Weighted clusters for the spin-1 bilinear-biquadratic model on the honeycomb lattice, b = 0.2

Spins 1 sit on the infinite honeycomb lattice. Its 2D cell has two sites (A1, A2), and A2(−1,0) is A2 shifted by (−1,0) cells. Each cell's three bonds are equivalent, with J = 1: A1–A2, A1–A2(−1,0), A1–A2(0,−1).
H = Σ J [Sᵢ·Sⱼ + b (Sᵢ·Sⱼ)²] counts each bond once, with b = 0.2 and ħ = 1. Bound the ground-state energy per site, e.

Bounds are rounded outwards (lower ones down, upper ones up). Unless stated otherwise, gaps and percentages come from the printed numbers.

Let c be the mean of ⟨S·S⟩ over the bonds and q that of ⟨(S·S)²⟩ over the bonds. Then e = 1.5 c + 0.3 q. One bond has S·S = −2, −1, 1 at total spin 0, 1, 2, with levels −1.2, −0.8, 1.2. Term by term, e ≥ −(3/2) × 1.2 = −1.8000.

Any state bounds e from above. These repeat a unit along the given cell vectors, perhaps with commuting or disjoint gates on top, so that interval arithmetic can evaluate them on the infinite lattice.
optimized unit | repeated by | e ≤
two unentangled spins | (1,0) (0,1) | −0.9 + 10⁻⁶
one 10-site cluster | (2,−3) (1,1) | −1.0811
one 10-site cluster joined by two 3-site and two 2-site gates | (2,−3) (1,1) | −1.1593

For Anderson's cluster bound, spread one cell's total couplings, 3 for c and 0.6 for q, over the matching terms in a cluster, to make an operator W. Averaged over its symmetry copies, ⟨W⟩ = 2e in the ground state, so e ≥ λ/2 for its lowest eigenvalue λ. The weights can be tuned, and other terms added with weights that cancel over equivalent places, since neither changes that average. These are six of 18 clusters tried with tuned weights, each the best trade-off of bound and simplicity in its size range, except III, picked as a weaker contrast:
I, A1 with its three neighbours: A1, A2, A2(−1,0), A2(0,−1)
II, A1 with two of its three neighbours and two further sites: A1, A2(−1,0), A2(0,−1), A1(1,−1), A1(−1,1)
III, a hexagon: A1, A2, A1(1,0), A2(1,−1), A1(1,−1), A2(0,−1)
IV, A1 with two of its three neighbours and four further sites: A1, A2(−1,0), A2(0,−1), A1(1,−1), A1(−1,1), A1(−1,0), A1(0,−1)
V, A1 with its three neighbours and four further sites: A1, A2, A2(−1,0), A2(0,−1), A1(1,−1), A1(−1,1), A1(−1,0), A1(0,−1)
VI, A1 with its three neighbours and six further sites: A1, A2, A2(−1,0), A2(0,−1), A1(1,0), A1(−1,0), A1(0,1), A1(0,−1), A1(1,−1), A1(−1,1)

The table has certified lower bounds on e, with the number of free weights in brackets. The gap is from a row's best bound to the best trial state's energy, relative to 1.5593, that state's depth below the infinite-temperature energy 0.4.
cluster | sites | bonds | equal weights | tuned weights | added pair terms | added four-site terms | gap | seconds
I | 4 | 3 | −1.2955 | none free | none free | none free | 8.7% | <0.1
II | 5 | 4 | −1.4411 | −1.4337 (2) | −1.4336 (4) | none free | 18% | 0.2
III | 6 | 6 | −1.4336 | none free | none free | none free | 18% | 0.1
IV | 7 | 6 | −1.2757 | −1.2713 (4) | −1.2242 (12) | −1.2239 (19) | 4.1% | 0.6
V | 8 | 7 | −1.2782 | −1.2514 (6) | −1.2136 (20) | −1.2101 (53) | 3.3% | 5
VI | 10 | 9 | −1.2564 | −1.2274 (2) | −1.2084 (8) | not run | 3.1% | 26
On VI, tuned weights close 30% of the gap from −1.2564 and added pair terms 20%. The 4 sites of I beat the 6 of III by 0.1381.

Number the sites of VI from 1 to 10. Each row's terms share its weight evenly.
for | terms | equal weight | mean in a ground state of that W | tuned weight
c | 1–2, 1–3, 1–4 | 1 | −1.135 | 1.7
c | 2–5, 2–7, 3–6, 3–10, 4–8, 4–9 | 2 | −1.366 | 1.3
q | 1–2, 1–3, 1–4 | 0.2 | 2.066 | 0.3
q | 2–5, 2–7, 3–6, 3–10, 4–8, 4–9 | 0.4 | 2.353 | 0.3
Equal weights let c be −1.366 on 2–5 but −1.135 on the equivalent 1–2. Tuning gives these two terms the weights 0.22 and 0.57, and both means become −1.260 in a mixture of the tuned W's lowest states. For total Sᶻ = 2, 3, 4, 5, 6, W's lowest levels are −2.4548, −2.4548, −2.4548, −2.0885, −1.5968, and no other sector goes below the least of them. With these rounded weights, interval Cholesky factorization proves W ≥ −2.4549, so e ≥ −1.2275. The table's −1.2274 comes from a separate certificate, with the weights tuned to seven decimals.

That optimum still tells apart operators that the lattice makes equivalent. Added terms equalize the sets (a) and (b) in turn.
set | added terms | mean just before its turn | weight
(a) | S·S on 1–5, 1–6, 1–7, 1–8, 1–9, 1–10 | 0.827 | −0.29
(a) | S·S on 2–3, 2–4, 3–4 | 0.840 | −0.01
(a) | S·S on 5–7, 6–10, 8–9 | 0.990 | 0.28
(a) | S·S on 5–9, 6–8, 7–10 | 0.917 | 0.02
(b) | (S·S)² on 1–5, 1–6, 1–7, 1–8, 1–9, 1–10 | 1.016 | 0.1
(b) | (S·S)² on 2–3, 2–4, 3–4 | 1.015 | −0.01
(b) | (S·S)² on 5–7, 6–10, 8–9 | 1.006 | −0.18
(b) | (S·S)² on 5–9, 6–8, 7–10 | 1.024 | 0.09
The four earlier weights are now 1.77, 1.23, 0.39, 0.21. With this rounding, W ≥ −2.4169, so e ≥ −1.2085, a gain of 0.019. With unrounded weights, the two steps bring 95% and 5% of the gain. The table's −1.2084 comes from a separate certificate, with the weights tuned to seven decimals.

The best lower bound is the table's entry for VI with added pair terms, whose certificate isn't printed. So −1.2084 ≤ e ≤ −1.1593, which is 0.2593 to 0.3084 below the unentangled state's −0.9. Diagonalizing 12 sites with periods (2,−2) (1,2) gives an uncertified −1.2185, which the lower bound rules out for the infinite lattice.
uncertified mean | optimum of cluster VI | best trial state | difference × coefficient in e
c | −1.2434 | −1.2030 | 0.0606
q | 2.1892 | 2.1505 | −0.0116
The last column adds up to 0.0490, which differs from cluster VI's gap of 0.0491 owing to rounding.

Retuning cluster V, without added terms, at other values of b gives these bounds, beside its uncertified means:
b | e ≥ | c | q
−0.4 | −3.3773 | −1.27 | 2.44
−0.2 | −2.6506 | −1.29 | 2.40
0 | −1.9395 | −1.29 | 2.34
0.4 | −0.5998 | −1.23 | 2.09
0.6 | −0.0958 | −0.88 | 1.36
1 | 0.6240 | −0.69 | 1.10
Used as a trial state at another b, the original ground state has energy e + (1.5 q)(b − 0.2), which can't be below that row's bound. Since e ≤ −1.1593, b = 0.4 gives q ≥ (−0.5998 + 1.1593)/0.3 ≥ 1.865 and b = −0.4 gives q ≤ (−3.3773 + 1.1593)/(−0.9) ≤ 2.465.